Frustrating spins 3/2 on a strip of 5 edge-sharing triangles

All 7 sites have spin s = 3/2. H = Σ J Sᵢ·Sⱼ over 11 bonds:
J = 4 on 1–2, 3–4, 4–5, 6–7
J = 1 on 1–3, 2–4, 4–6, 5–7
J = x on 2–3, 3–5, 5–6
As x rises from 0, bound the first point x* at which the ground state's total spin changes.

Bounds are rounded outwards (lower ones down, upper ones up), and the intercepts and slopes of the states' lines are rounded up. Percentages come from the printed bounds.

Write H = A + xB. For x ≤ 0, Lieb–Mattis applies to the sublattices {1,4,7} and {2,3,5,6}, of spins 3×3/2 = 9/2 and 4×3/2 = 6, so S = 3/2. Let E be the lowest energy with S = 3/2, and F that of the other 10 sectors. Certified diagonalization (0.1 s) gives, at x = 0:
S | multiplets | energy ≥ | slope ⟨B⟩ ≤
1/2 | 210 | −54.057 | 4.684
3/2 | 364 | −58.531 | 5.822
5/2 | 426 | −54.282 | 5.924
7/2 | 400 | −48.858 | 5.818
9/2 | 315 | −41.175 | 6.101
The 6 sectors left out have energy ≥ −32.159.

Split B into solvable pieces, with S(…) summing spins:
  0.5 S₃·S(2,5) ≥ −0.5×(3/2)×(3 + 1) = −3; likewise S₅·S(3,6)
  0.5 S₂·S₃ ≥ −0.5×(3/2)×(3/2 + 1) = −1.875; likewise S₅·S₆
Pairs in several pieces get their full J: 2×0.5 = 1 on 2–3, 3–5 (and pairs equivalent by symmetry). So B ≥ −2×3 − 2×1.875 = −9.75. By Weyl, F ≥ −54.282 − 9.75x while E's state at x = 0 gives E ≤ −58.53 + 5.822x, so x* ≥ 4.248/15.572 ≥ 0.272.

E and F are concave, so they lie above their chords and below their states' lines ⟨A⟩ + x⟨B⟩. The spin holds while one of E's lines is under F's chords, and has changed once one of F's lines is under E's chords. A coarse scan first finds the spin changed at x = 2, so start there.
x = 2: E ≥ −50.302 with line −49.621 − 0.34x, and F ≥ −51.023 (S = 1/2) with line −47.162 − 1.929x.
  −58.53 + 5.822x minus F's chord is −4.248 at 0 and 4.137 at 2, so x* ≥ 2×4.248/8.385 ≥ 1.01.
  −47.162 − 1.929x minus E's chord is 11.369 at 0 and −0.718 at 2, so x* ≤ 2×11.369/12.087 ≤ 1.89.
x = 1.5: E ≥ −51.035 with line −55.703 + 3.113x, and F ≥ −50.421 (S = 1/2) with line −49.608 − 0.541x.
  [0, 1.5] is safe: at worst, at 1.5, −51.033 < −50.421.
  −55.703 + 3.113x minus F's chord is −0.6125 at 1.5 and 1.546 at 2, so x* ≥ 1.5 + 0.5×0.6125/2.1585 ≥ 1.64.
  −47.162 − 1.929x minus E's chord is 0.9795 at 1.5 and −0.718 at 2, so x* ≤ 1.5 + 0.5×0.9795/1.6975 ≤ 1.79.
x = 1.7: E ≥ −50.531 with line −53.709 + 1.87x, and F ≥ −50.579 (S = 1/2) with line −48.795 − 1.048x.
  −53.709 + 1.87x minus F's chord is −0.483 at 1.5 and 0.049 at 1.7, so x* ≥ 1.5 + 0.2×0.483/0.532 ≥ 1.6815.
  −48.795 − 1.048x minus E's chord is 0.668 at 1.5 and −0.0456 at 1.7, so x* ≤ 1.5 + 0.2×0.668/0.7136 ≤ 1.6873.
x = 1.685: E ≥ −50.5596 with line −53.8868 + 1.9747x, and F ≥ −50.5627 (S = 1/2) with line −48.8645 − 1.0077x.
  −53.8868 + 1.9747x minus F's chord is −0.50375 at 1.5 and 0.0032695 at 1.685, so x* ≥ 1.5 + 0.185×0.50375/0.5070195 ≥ 1.6838.
  −48.8645 − 1.0077x minus E's chord is 0.65895 at 1.5 and −0.0028745 at 1.685, so x* ≤ 1.5 + 0.185×0.65895/0.6618245 ≤ 1.6842.

So 1.6838 ≤ x* ≤ 1.6842. The width is 0.024% of the lower end, and Weyl's bound reached 16% of that end. To first order in x, S = 1/2 would cross at (−54.057 + 58.531)/(5.822 − 4.684) ≈ 3.93. Classical spins start to cant near 1.36. Further diagonalization finds a ground state with S = 1/2 at x = 1.69, 2, 3 and 5; S = 3/2 at x = 10.